Closed-walk bounds for the Γ-matrix Kitaev model on a 2/7-depleted simple cubic lattice, K = (1, 1, 1, 1)

Spins 3/2, each with five anticommuting Hermitian matrices Γ that square to 1, sit on an infinite simple cubic lattice with 2/7 of its sites removed. Its 3D cell has five sites (A1, A2, B1, B2, C), and B1(−1,0,0) is B1 shifted by (−1,0,0) cells. Each cell's nine bonds form four symmetry classes:
class 1, K₁ = 1: A1–B1, A1–B1(−1,0,0), A2–B2, A2–B2(1,0,0) (making chains)
class 2, K₂ = 1: A1–A2, A1–A2(−1,0,0) (making chains)
class 3, K₃ = 1: A1–C, A2–C(0,−1,0) (making three-site paths)
class 4, K₄ = 1: B1–B2(0,0,−1) (making dimers)
A site uses a different Γ for each of its bonds in H = Σ K ΓᵢΓⱼ. Bound the ground-state energy per site, e, without assuming a flux sector.

Bounds are rounded outwards (lower ones down, upper ones up), and any percentage after “over” down. Gaps come from the printed bounds.

Kitaev's mapping turns H into free Majorana fermions with conserved bond signs uᵢⱼ = −uⱼᵢ = ±1. For the best signs, e = −⟨|ε|⟩/2, averaged over the eigenvalues ε of Mᵢⱼ = iKuᵢⱼ. Row sums show |ε| ≤ 5. The moments μₙ = ⟨εⁿ⟩ count closed walks, and odd loops cancel against their reverses. Let w₁, w₂, w₃ be the mean product of iu around these loops, from −1 (π flux) to 1:
w₁: A1–A2–A1(1,0,0)–B1, two squares a cell
w₂: A1–B1–A1(1,0,0)–A2–B2–A2(−1,0,0), two hexagons a cell
w₃: A1–B1–B2(0,0,−1)–A2(−1,0,−1)–B2(−1,0,−1)–B1(−1,0,0), one hexagon a cell
With ΣK² = 5 at A1, 3 at B1 and 2 at C,
  μ₂ = 18/5
  μ₄ = 126/5 + (16/5)w₁
  μ₆ = 1062/5 + (336/5)w₁ + (24/5)w₂ + (12/5)w₃
  μ₈ = 9766/5 + (5088/5)w₁ + (672/5)w₂ + (256/5)w₃ + (224/5)v
where −1 ≤ v ≤ 1 averages the twelve further loops a cell that 8 steps can trace.

Cauchy–Schwarz gives e ≥ −√μ₂/2 ≥ −0.9487. An even polynomial that touches t = |ε| from above at 1 and 3 uses more:
  171 + 235t² − 23t⁴ + t⁶ − 384t = (t − 1)²(t − 3)²(19 + 8t + t²) ≥ 0.
Averaging gives 384⟨|ε|⟩ ≤ 3249/5 − (32/5)w₁ + (24/5)w₂ + (12/5)w₃, which is at most 3317/5, at w₁ = −1, w₂ = 1 and w₃ = 1. So e ≥ −3317/3840 > −0.8639.

For a trial sector, take u = 1 along each bond as listed, but −1 on A1–B1(−1,0,0), B1–B2(0,0,−1), A2(0,0,1)–B2(1,0,1) and A1(0,0,1)–A2(−1,0,1), repeated by (2,0,0), (1,1,0) and (1,0,1). Then w₁ = −1, w₂ = 1 and w₃ = 1, and this sector has μ₄ = 22 and μ₆ = 762/5. Hölder's inequality gives e ≤ −√(μ₂³/μ₄)/2 ≤ −0.7281, and polynomials under |ε| of degree 8, 12 and 32 give −0.7872, −0.8056 and −0.8242. An uncertified band sum is −0.8279.

Any even polynomial above |ε| on [0, 5] bounds e from below once every loop is given its worst flux. A linear program picks one of each degree, and Sturm's theorem checks it. The last two columns describe the uncertified optimum, and like the gap they use the loop relations.
degree | loop types | e ≥ | with loop relations | relative gap to −0.8242 | touches at t | w₁, w₂, w₃
2 | 0 | −0.9487 | −0.9487 | 15% | 1.9 | –
4 | 1 | −0.9225 | −0.9225 | 12% | 1.8, 5.0 | −1
6 | 3 | −0.8572 | −0.8572 | 4.0% | 1.1, 2.8 | −0.70, 1, 1
8 | 9 | −0.8556 | −0.8528 | 3.5% | 1.0, 2.7, 5.0 | −0.93, 1, 1
10 | 25 | −0.8493 | −0.8425 | 2.2% | 0.8, 2.3, 3.0 | −0.90, 1, 1
12 | 92 | −0.8492 | −0.8408 | 2.0% | 0.8, 2.2, 3.0, 5.0 | −0.90, 1, 1
The 2696 loop relations at degree 12 are among the linear inequalities that follow when two loops' signs fix that of a third.

The best lower bound is the table's entry for degree 12 with loop relations, from a separate polynomial that isn't printed. So −0.8408 ≤ e ≤ −0.8242. At degree 12 with the loop relations, w₁ ≥ 0.63 would force e ≥ −0.8240, so over 18% of those squares have π flux. The 0.0166 between the bounds is too wide for this energy argument to fix the sign of w₁, w₂ or w₃.